Exactly solvable pieces for the SU(3) Heisenberg model on a modulated pyrochlore lattice, J = (2/3, 1, 1/2, 1/3)

SU(3) spins, each with three colours, sit on an infinite pyrochlore lattice with a periodic pattern of couplings. Its 3D cell has four sites (A1 to A4), and A4(0,0,−1) is A4 shifted by (0,0,−1) cells. Each cell's twelve bonds form four symmetry classes:
class 1, J₁ = 2/3: A1–A4(0,0,−1), A2–A3 (making dimers)
class 2, J₂ = 1: A1–A2, A1–A3(0,1,0), A2–A4(−1,0,−1), A3–A4 (making chains)
class 3, J₃ = 1/2: A1–A2(1,0,0), A1–A3, A2–A4, A3–A4(0,−1,−1) (making chains)
class 4, J₄ = 1/3: A1–A4, A2–A3(−1,1,0) (making dimers)
H = Σ J Pᵢⱼ counts each bond once, and Pᵢⱼ swaps two sites' colours. Bound the ground-state energy per site, e.

Decimal bounds are rounded outwards (lower ones down, upper ones up). Gaps and percentages come from the printed numbers.

Let pₖ be the mean of ⟨P⟩ over class k. The classes have 1/2, 1, 1 and 1/2 bonds per site, so e = (1/3)p₁ + p₂ + (1/2)p₃ + (1/6)p₄. An operator inequality on a small piece, averaged over its symmetry copies, constrains p₁, p₂, p₃ and p₄ in any state. Minimizing e under such constraints gives a lower bound. A piece's sites are numbered as listed. The sum C of all swaps within a set equals Σ (column − row) over the boxes of its Young diagram, which has at most three rows, and subsets' diagrams combine by the Littlewood–Richardson rule. Diagrams are given by row lengths, in the order of the C terms.

Single bonds allow −1 ≤ p₁, p₂, p₃, p₄ ≤ 1, so e ≥ −2, with the optimum p = (−1, −1, −1, −1).

Stars.
(a) On the four-arm star {A1, A2, A3, A2(1,0,0), A3(0,1,0)}, P₁₂+P₁₃+P₁₄+P₁₅ = C(1…5) − C(2…5) has minimum −2, at [2,2,1] [2,2] (C = −2, 0) and [3,1,1] [3,1] (C = 0, 2), and next −1, at [4,1] [4] (C = 5, 6). Its bonds 1–2, 1–5 (class 2) and 1–3, 1–4 (class 3) give 2p₂ + 2p₃ ≥ −2, which the last optimum's −4 violates.
(b) The four-arm star {A1, A2, A4, A3(0,1,0), A4(0,0,−1)} has the levels of (a). Its bonds 1–5 (class 1), 1–2, 1–4 (class 2) and 1–3 (class 4) give p₁ + 2p₂ + p₄ ≥ −2, which the last optimum's −4 violates.
(c) The four-arm star {A1, A2, A3, A3(0,1,0), A4(0,0,−1)} has the levels of (a). Its bonds 1–5 (class 1), 1–2, 1–4 (class 2) and 1–3 (class 3) give p₁ + 2p₂ + p₃ ≥ −2, which the last optimum's −4 violates.
By (a), (b) and (c), e = (1/6)(2p₂ + 2p₃) + (1/6)(p₁ + 2p₂ + p₄) + (1/6)(p₁ + 2p₂ + p₃) ≥ −1/3 − 1/3 − 1/3 = −1, now at p = (0, −1, 0, 0).

Simplices.
(d) On the tetrahedron {A1, A2, A3, A4}, P₁₂+P₁₃+P₁₄+P₂₃+P₂₄+P₃₄ = C(1…4) has minimum −2, at [2,1,1], and next 0, at [2,2]. Its bonds 2–3 (class 1), 1–2, 3–4 (class 2), 1–3, 2–4 (class 3) and 1–4 (class 4) give p₁ + 2p₂ + 2p₃ + p₄ ≥ −2, which the last optimum's −2 just meets.
They gain nothing, as p = (0, −1, 0, 0) still satisfies all 3 inequalities kept for these pieces. The others are p₁ + p₂ + p₃ ≥ −3, from equal weights on the triangle {A1, A2, A3}; and p₂ + p₃ + p₄ ≥ −3, from equal weights on the triangle {A1, A3, A4}.

Complete multipartite pieces gain nothing, as p = (0, −1, 0, 0) still satisfies all 3 inequalities kept for these pieces, which aren't listed here.

Pieces with weighted inner bonds.
(e) On the 5-site piece {A1, A2, A2(1,0,0), A3(0,1,0), A4(0,0,−1)}, 3(P₁₂+P₁₃+P₁₄+P₁₅) + 2(P₃₄+P₃₅+P₄₅) = 3C(1…5) − 3C(2…5) + 2C(3…5) has minimum −6, at [2,2,1] [2,1,1] [1³] (C = −2, −2, −3), [2,2,1] [2,2] [2,1] (C = −2, 0, 0) and [3,1,1] [3,1] [2,1] (C = 0, 2, 0), and next 0. Its bonds 1–5 (class 1), 1–2, 1–4, 3–5 (class 2), 1–3, 4–5 (class 3) and 3–4 (class 4), counted with their weights, give 3p₁ + 8p₂ + 5p₃ + 2p₄ ≥ −6, which the last optimum's −8 violates.
By p₂ ≥ −1, (c) and (e), e = (1/6)p₂ + (1/12)(p₁ + 2p₂ + p₃) + (1/12)(3p₁ + 8p₂ + 5p₃ + 2p₄) ≥ −1/6 − 1/6 − 1/2 = −5/6, now at p = (0, −1, 0, 1).

Trial states give upper bounds.
A group of n sites, antisymmetrized in n colours, has P = −1 inside. Between groups of n and m sites with s colours in common, ⟨P⟩ = s/(nm).
Colour {A1, A3(0,1,0)} with 1,2, {A2, A4(−1,0,−1)} with 2,3, {A3, A1(0,−1,0)} with 1,3, {A4, A2(1,0,1)} with 1,2, {A1(0,0,1), A2(0,0,1)} with 1,3 and {A3(0,0,2), A4(0,0,2)} with 2,3, and repeat by (1,1,1), (1,0,−1) and (1,−1,0). Then p₁ = 1/4, p₂ = (6 × (−1) + 6 × 1/4)/12 = −3/8, p₃ = 1/4 and p₄ = (5 × 1/4 + 1/2)/6 = 7/24, so e ≤ −17/144 < −0.1180.
Colour {A1, A2(1,0,0), A4(0,0,−1)} with 1,2,3, {A3, A4, A2(1,0,1)} with 1,2,3, {A1(0,0,1), A3(0,1,1), A4(0,1,1)} with 1,2,3 and {A1(0,0,2), A2(0,0,2), A3(0,0,2)} with 1,2,3, and repeat by (1,1,3), (1,0,0) and (0,1,0). Then p₁ = (2 × (−1) + 4 × 1/3)/6 = −1/9, p₂ = (6 × (−1) + 6 × 1/3)/12 = −1/3, p₃ = (2 × (−1) + 10 × 1/3)/12 = 1/9 and p₄ = 1/3, so e ≤ −7/27 < −0.2592.
Random colours have e = 2/3, and the second state gains 25/27 on that.

Each row keeps the pieces above it, except in the last column. Gaps run from the exact fractions above to the −7/27 of the second state, relative to that gain.
pieces added | inequalities kept for these pieces (the strongest for each left side) | e ≥ | gap | e ≥ from these and single bonds
single bonds | 8 | −2.0000 | 188% | −2.0000
stars | 28 | −1.0000 | 80% | −1.0000
simplices | 3 | −1.0000 | 80% | −1.1667
complete multipartite pieces | 3 | −1.0000 | 80% | −1.1667
pieces with weighted inner bonds | 98 | −0.8334 | 62% | −0.8334
The last column also rests on:
  p₁ + 2p₂ + p₄ ≥ −2, from equal weights on the square {A1, A3, A2, A4} (opposite corners first)
  2p₂ + 2p₃ ≥ −2, from equal weights on the square {A1, A4, A2, A3} (opposite corners first)
  p₂ − 2p₃ − 2p₄ ≥ −3, from weights 1 (2–3) and −2 (1–2, 1–3) on the triangle {A1, A3, A4}
  for simplices, e = (1/12)p₁ + (1/2)p₂ + (1/12)(−p₄) + (1/4)(p₁ + 2p₂ + 2p₃ + p₄) ≥ −1/12 − 1/2 − 1/12 − 1/2 = −7/6
  for complete multipartite pieces, e = (1/6)p₁ + (1/6)p₂ + (1/6)(p₁ + 2p₂ + p₄) + (1/4)(2p₂ + 2p₃) ≥ −1/6 − 1/6 − 1/3 − 1/2 = −7/6
  for pieces with weighted inner bonds, e = (1/12)p₂ + (1/36)(p₂ − 2p₃ − 2p₄) + (1/9)(3p₁ + 8p₂ + 5p₃ + 2p₄) ≥ −1/12 − 1/12 − 2/3 = −5/6
Of the inequalities kept in all rows together, 122 aren't printed above, as no bound in the table needs them.

So −0.8334 ≤ e ≤ −0.2592. The second state leaves slack 2/3 in p₂ ≥ −1, 4/3 in (c) and 38/9 in (e). Multiplied by 1/6, 1/12 and 1/12, that is 19%, 19% and 61% of the gap of 31/54 (99% in all, owing to rounding). With e ≤ −7/27, single bonds and the lettered inequalities force p₂ ≤ 0.612.

With unweighted pieces alone, the bound depends on the number of colours as follows:
colours | inequalities that decide | e ≥
2 | 2p₂ ≥ −1 (two-arm star); p₁ + p₂ + p₃ ≥ 0 (triangle); p₂ + p₃ + p₄ ≥ 0 (triangle) | −1/4
3 | 2p₂ + 2p₃ ≥ −2 (four-arm star); p₁ + 2p₂ + p₄ ≥ −2 (four-arm star); p₁ + 2p₂ + p₃ ≥ −2 (four-arm star) | −1
4 | p₂ ≥ −1 (bond); p₁ + 2p₂ + p₄ ≥ −3 (four-arm star); p₁ + 2p₂ + 2p₃ ≥ −3 (five-arm star); p₁ + 2p₂ + 2p₃ + p₄ ≥ −3 (six-arm star) | −4/3
5 | p₁ ≥ −1 (bond); p₂ ≥ −1 (bond); p₁ + 2p₂ + 2p₃ ≥ −4 (five-arm star); p₁ + 2p₂ + 2p₃ + p₄ ≥ −4 (six-arm star) | −19/12
6 | p₁ ≥ −1 (bond); p₂ ≥ −1 (bond); p₃ ≥ −1 (bond); p₁ + 2p₂ + 2p₃ + p₄ ≥ −5 (six-arm star) | −11/6
8 | p₁ ≥ −1 (bond); p₂ ≥ −1 (bond); p₃ ≥ −1 (bond); p₄ ≥ −1 (bond) | −2